Seven quantum particles joined as a network of 11 bonds: bounds from springs

Seven distinguishable particles of mass 1 move in the three-dimensional continuum at zero total momentum. They are bonded along 12, 15, 16, 23, 26, 34, 36, 46, 47, 56, 57, and H = Σpᵢ²/2mᵢ + Σ_bonds v(r), with ħ = 1. Bound the ground-state energy E for v = ln r and v = r^(3/2).

Bounds are rounded outwards (lower ones down, upper ones up), and the constants in their formulas in the safe direction. Percentages come from the printed numbers.

If the kinetic energy is at least Σap², with each p conjugate to its bond, then E is at least the sum of the lowest levels e(a) of ap² + v. The naive split divides each particle's 1/2m equally among its bonds. Any springs kr²/2 on the bonds give a split that wastes nothing: if their ground state has ⟨r²⟩ = (3/2)D on a bond, then a = kD²/2 and p = Σₗ⟨rₗ·r⟩pₗ/⟨r²⟩ (optimized Hall–Post). In the tables D, a and e are rounded down in turn, and sums count each bond of a row. For k = 1 the normal modes' z = ω² solve (z − 2)(z − 4)(z⁴ − 16z³ + 90z² − 206z + 154) = 0, and are 1.45, 2, 3.56, 4, 4.83, 6.15, so Σω = ΣD ≈ 11.2.
bonds | naive a | D | a
12, 23 | 1/6 + 1/6 = 1/3 | 1.034318 | 0.534906
15, 34 | 1/6 + 1/6 = 1/3 | 1.042858 | 0.543776
16, 36 | 1/6 + 1/10 = 4/15 | 0.938067 | 0.439984
26 | 1/6 + 1/10 = 4/15 | 0.934181 | 0.436347
46, 56 | 1/6 + 1/10 = 4/15 | 0.968108 | 0.468616
47, 57 | 1/6 + 1/4 = 5/12 | 1.142525 | 0.652681

For v = ln r, scaling gives e(a) ≥ 1.04433 + (ln a)/2. The best springs obey k ∝ 1/D, solved by iteration (0.06 s) and rounded.
bond | naive e | e at k = 1 | tuned k | D | a | e
12 (×2) | 0.4950 | 0.7314 | 0.88 | 1.08422 | 0.51723 | 0.7146
15 (×2) | 0.4950 | 0.7397 | 0.86 | 1.11093 | 0.53069 | 0.7275
16 (×2) | 0.3834 | 0.6338 | 0.99 | 0.96473 | 0.46069 | 0.6568
26 | 0.3834 | 0.6296 | 1 | 0.95622 | 0.45717 | 0.6529
46 (×2) | 0.3834 | 0.6653 | 0.94 | 1.01767 | 0.48675 | 0.6843
47 (×2) | 0.6065 | 0.8309 | 0.73 | 1.30905 | 0.62546 | 0.8096
Summing over bonds gives E ≥ 5.1100 (naive), 7.8318 (k = 1) and 7.8385 (tuned k). Parabolas α + 0.487 kr²/2 that touch v lie above it, so envelope theory gives Σα + (3/2)Σω ≤ −0.8775 + 15.7649 × √0.487, and E ≤ 10.1241. A Gaussian with variances sD has ⟨H⟩ ≤ 3.9413/s + 5.5 ln s + 4.4277, so E ≤ 8.0949 at s = 0.717. Write it as exp(−ρ²/4s). Any function of this hyperradius ρ sees at most −0.87585∇² + 11 ln ρ − 11.158 in 18 dimensions, the operator that reproduces those terms, so E ≤ 8.0444.
Thus 7.8385 ≤ E ≤ 8.0444. Relative to ⟨T⟩ = 5.5, the three splits fall short by 53%, 3.9% and 3.7%, and the envelope misses by 38%. Tuning the springs closes 3% of the gap left at k = 1.

For v = r^(3/2), scaling gives e(a) ≥ 2.70809 a^(3/7). The best springs obey k ∝ 1/D^(1/4), solved by iteration (0.06 s) and rounded.
bond | naive e | e at k = 1 | tuned k | D | a | e
12 (×2) | 1.691 | 2.071145 | 0.97 | 1.045618 | 0.530258 | 2.063413
15 (×2) | 1.691 | 2.085795 | 0.97 | 1.055800 | 0.540636 | 2.080624
16 (×2) | 1.536 | 1.904804 | 1 | 0.943163 | 0.444778 | 1.913671
26 | 1.536 | 1.898040 | 1 | 0.939053 | 0.440910 | 1.906521
46 (×2) | 1.536 | 1.956972 | 0.99 | 0.976537 | 0.472044 | 1.963094
47 (×2) | 1.860 | 2.255533 | 0.95 | 1.168469 | 0.648526 | 2.249368
Summing over bonds gives E ≥ 18.164 (naive), 22.446538 (k = 1) and 22.446861 (tuned k). Parabolas α + 1.44 kr²/2 that touch v lie above it, so envelope theory gives Σα + (3/2)Σω ≤ 3.328 + 16.584 × √1.44, and E ≤ 23.229. A Gaussian with variances sD has ⟨H⟩ ≤ 4.14592/s + 24.1492 s^(3/4), so E ≤ 22.466 at s = 0.431. Functions of its hyperradius see at most −0.921316∇² + 2.79209 ρ^(3/2) in 18 dimensions, so E ≤ 22.461.
Thus 22.446861 ≤ E ≤ 22.461. Relative to the best upper bound, the three splits fall short by 19%, 0.064% and 0.063%, and the envelope misses by 3.4%. Tuning the springs closes 2% of the gap left at k = 1.